Dicke model of 4 qubits

N = 4 qubits with Pauli matrices X, Y, Z couple to an untruncated mode through q = a + a† and y = ΣXᵢ/√N. In units of a's quantum,
H = a†a + ΣZᵢ + 0.6qy.
Enclose the ground energy E over all spin sectors, and ⟨q²⟩.

Bounds and percentage ranges are rounded outwards (lower ends down, upper ends up), and product states' energies are rounded up. Gaps and percentage errors come from the printed numbers.

With |A|² = A†A, a†a = |a − a†|²/4 + q²/4 − 1/2, so the commuting coordinates x = (q, y) have the potential xᵀKx/4, with K = [1, 1.2; 1.2, 0]. The qubits' splitting is Δ = 2. If their total spin were an oscillator (Holstein–Primakoff), the squared frequencies would be the eigenvalues of diag(1, 2)(K + diag(0, 2)), so z² − 5z + 1.12 = 0 and z ≈ 0.235, 4.76. The unrounded roots estimate E as (Σ√z − 3)/2 − 4 ≈ −4.16615. A product state with ⟨X⟩ = 0, and each mode in its best Gaussian state, gives E ≤ −4.0000. Ritz's method on 405 permutation-symmetric states about it gives E ≤ −4.1516, a gain of C ≈ 0.152.

From below, subtract |A|²/4 for one operator A on each mode and each qubit, as if the ground state were a Gaussian in x.
For a: A = (a − a†) + 0.797q + 0.453y. Its commutator leaves (0.797 − 1)/2 = −0.1015.
For a qubit: A = −icY + 1.462(X − y/√4) + (0.603q + 1.389y)/√4. Its own X has the weight 1.462 + (1.389 − 1.462)/4 = 1.44375, so c = 2/1.44375 ≈ 1.38528 makes the commutator supply Z. In the sum over the group, Σ(X − y/√N)² = N − y² and its cross terms cancel, so the group costs 4(c² + 1.462²)/4 ≤ 4.0565.
Let W's rows be the linear forms in x that end each A. What is left of K is
K + diag(0, 1.462²) − WᵀW = [0.001182, 0.001392; 0.001392, 0.002914].
That is positive semidefinite, with the nonzero pivots 0.0012, 0.0013, so E ≥ −0.1015 − 4.0565 = −4.158.

With more digits, and with parts of W left out:
restriction | lower bound | gap/C | time
no x in the mode's A (adiabatic) | −4.501 | 2.3 | 10 ms
W diagonal | −4.815 | 4.4 | 10 ms
no q in the qubits' A | −4.420 | 1.8 | 10 ms
no y in the mode's A | −4.224 | 0.48 | 10 ms
no restriction | −4.1571 | 0.036 | 10 ms
The oscillator estimate is too low by 5.9% to 9.6% of C.

Re-optimized squares give H + 0.05q² ≥ −4.0831 and H − 0.05q² ≥ −4.2567. Subtracting E ≤ −4.1516 and dividing shows 1.37 ≤ ⟨q²⟩ ≤ 2.102 in the ground state, where a's vacuum has 1.

With one thing changed, and C taken afresh in each row:
change | product state's ⟨X⟩ | its energy | oscillator estimate | E | gap/C
mode–qubit couplings × 0.25 | 0 | −4.0000000 | −4.0076056 | [−4.0075952, −4.0075882] | 9.2e-4
× 0.5 | 0 | −4.00000 | −4.03182 | [−4.03163, −4.03149] | 0.0044
× 0.75 | 0 | −4.00000 | −4.07825 | [−4.07683, −4.07590] | 0.012
× 1.5 | 0.787 | −4.474 | unstable | [−4.787, −4.620] | 1.1
× 2 | 0.938 | −6.454 | unstable | [−6.709, −6.484] | 7.5
each N × 4 | 0 | −16.0000 | −16.1662 | [−16.1636, −16.1615] | 0.013
each N × 20 | 0 | −80.00000 | −80.16615 | [−80.16562, −80.16512] | 0.0030